Is there a gap in a qutrit chain with the moves 01 ↔ 10, 02 ↔ 11 and 12 ↔ 21?

Each site of an infinite chain has the states |0⟩, |1⟩, |2⟩, and H = Σhᵢ, where hᵢ acts on 2 consecutive sites as P₁ + P₂ + P₃ + P₄, with orthogonal projectors on
P₁: 2|01⟩ − |10⟩
P₂: 3|02⟩ − |11⟩
P₃: |12⟩ − 2|21⟩
P₄: the span of |20⟩, |22⟩
Bound Δ, the infimum of the positive spectrum over all finite defects and domain walls between zero-energy states.

All bounds are rounded outwards (lower ones down, upper ones up). The percentage width comes from the printed bounds, as does the percentage after “at least”, which is rounded down.

The moves conserve the count N(1) + 2N(2). Up to period 3, the repeating pattern on which no term acts is 0.

Upper bounds. H maps a finite defect in such patterns only to other shapes and positions of it, and any positive level among these is at least Δ (z is the Bloch phase per step, tried at ±1). A search of hundreds of defects for low levels gave this example:
- …000 1 000… only hops, in steps of 1. On it 5H = 5 − 2z − 2z⁻¹. At z = 1 this is 1/5.

On 3 sites, h₁+h₂ splits the strings on which it acts into connected classes:
001 010 100: [[4,−2,0], [−2,5,−2], [0,−2,1]]/5, eigenvalues 0, 3/5, 7/5
002 011 020 101 110: [[9,−3,0,0,0], [−3,9,0,−4,0], [0,0,19,0,−3], [0,−4,0,10,−4], [0,0,−3,−4,3]]/10, characteristic polynomial (x − 1)(625x⁴ − 2500x³ + 3025x² − 1050x + 36), eigenvalues 0.0384, 0.515, 1, 1.49, …
012 021 102 111: [[10,−4,−4,0], [−4,17,0,−3], [−4,0,11,−3], [0,−3,−3,2]]/10, characteristic polynomial 2500x⁴ − 10000x³ + 12325x² − 4650x + 81, eigenvalues 0.0183, 0.674, 1.33, 1.98
022 112 121 202 211: [[19,−3,0,0,0], [−3,3,−4,0,0], [0,−4,10,0,−4], [0,0,0,19,−3], [0,0,−4,−3,9]]/10, characteristic polynomial (x − 2)(1250x⁴ − 5000x³ + 6175x² − 2350x + 87), eigenvalues 0.0414, 0.624, 1.38, 1.96, …
120 201 210 (and 1 more with this spectrum): [[6,0,−2], [0,9,−2], [−2,−2,5]]/5, eigenvalues 3/5, 7/5, 2
200: 1
220 (and 1 more with this spectrum): 2

A short certificate, checked exactly, is M = 0.78{h₁,h₂} + 0.22{h₂,h₃} + {h₁,h₃} + ΣᵢΣ_P aᵢ(P) Pᵢ ≥ 0, where h = ΣP:
projector | a₁, a₂, a₃ | 1 − Σa
P₁ | 0.36, 0.55, 0.036 | 0.054
P₂ | 0.82, 0.05, 0.076 | 0.054
P₃ | 0.17, 0.69, 0.086 | 0.054
P₄ | 0.001, 0.78, 0.165 | 0.054
The anticommutators have total weight 1 at each distance up to 2, as in H², and farther terms commute and have products ≥ 0. So the translates of M add up to at most H² − 0.054H, and Δ ≥ 0.054.

Lower bounds. Let εₘ be the least nonzero level of m consecutive terms with open ends. Terms more than 1 apart commute, so their products are ≥ 0, and ‖h‖ ≤ 1. Squaring the block and adding its translates, as Knabe did, then gives Δ ≥ (mεₘ − 1)/(m − 1), which no length below makes positive. More flexibly, a semidefinite program makes Σᵢⱼhᵢhⱼ/(m − |i − j|) − γΣhᵢ/m + Y⊗1 − 1⊗Y ≥ 0 on the block, where Y acts on the excited states of m − 1 terms, within each class of strings that they connect. Over all translates Y cancels and only distant products are missing, so H² ≥ γH and Δ ≥ γ.
m | largest matrix | εₘ ≥ | in the class of | unknowns in Y | γ | seconds
2 | 5 | 0.0182 | 012 | 5 | fails (≈ −0.34) | 0.02
3 | 12 | 0.0386 | 0002 | 58 | 0.148 | 0.07
4 | 30 | 0.0381 | 00002 | 376 | 0.199999 | 0.1
5 | 76 | 0.0379 | 000002 | – | not run | 0.03
6 | 196 | 0.0378 | 0000002 | – | not run | 0.1

What mattered at m = 4. Each version of that inequality is limited by a worst block state (uncertified), whose products at distance 0, 1, … add up to about the best γ, in units of its energy. With Y = 0 it has 46, 50, 4, <1% of its energy on successive terms, whereas Y forces equal shares.
version | % of its energy in the leading parts of h | products by distance | γ
Y = 0 | P₂: 50, P₄: 48, P₁: 2 | 1.000, −1.283, ≈0, ≈0 | none
no products beyond distance 1 | P₃: 65, P₂: 24, P₄: 9, P₁: 2 | 1.0000, −0.9143 | 0.0857
full | P₁: 100 | 1.000, −0.800, ≈0, ≈0 | 0.199999

So 0.199999 ≤ Δ ≤ 1/5, a width of under 0.001% of the upper bound. The level ε₆ ≤ 0.0379, with 46, 50, 4, <1, <1, ≈0% of its energy on successive terms, lies at least 81% below Δ: the ends put it inside the bulk gap.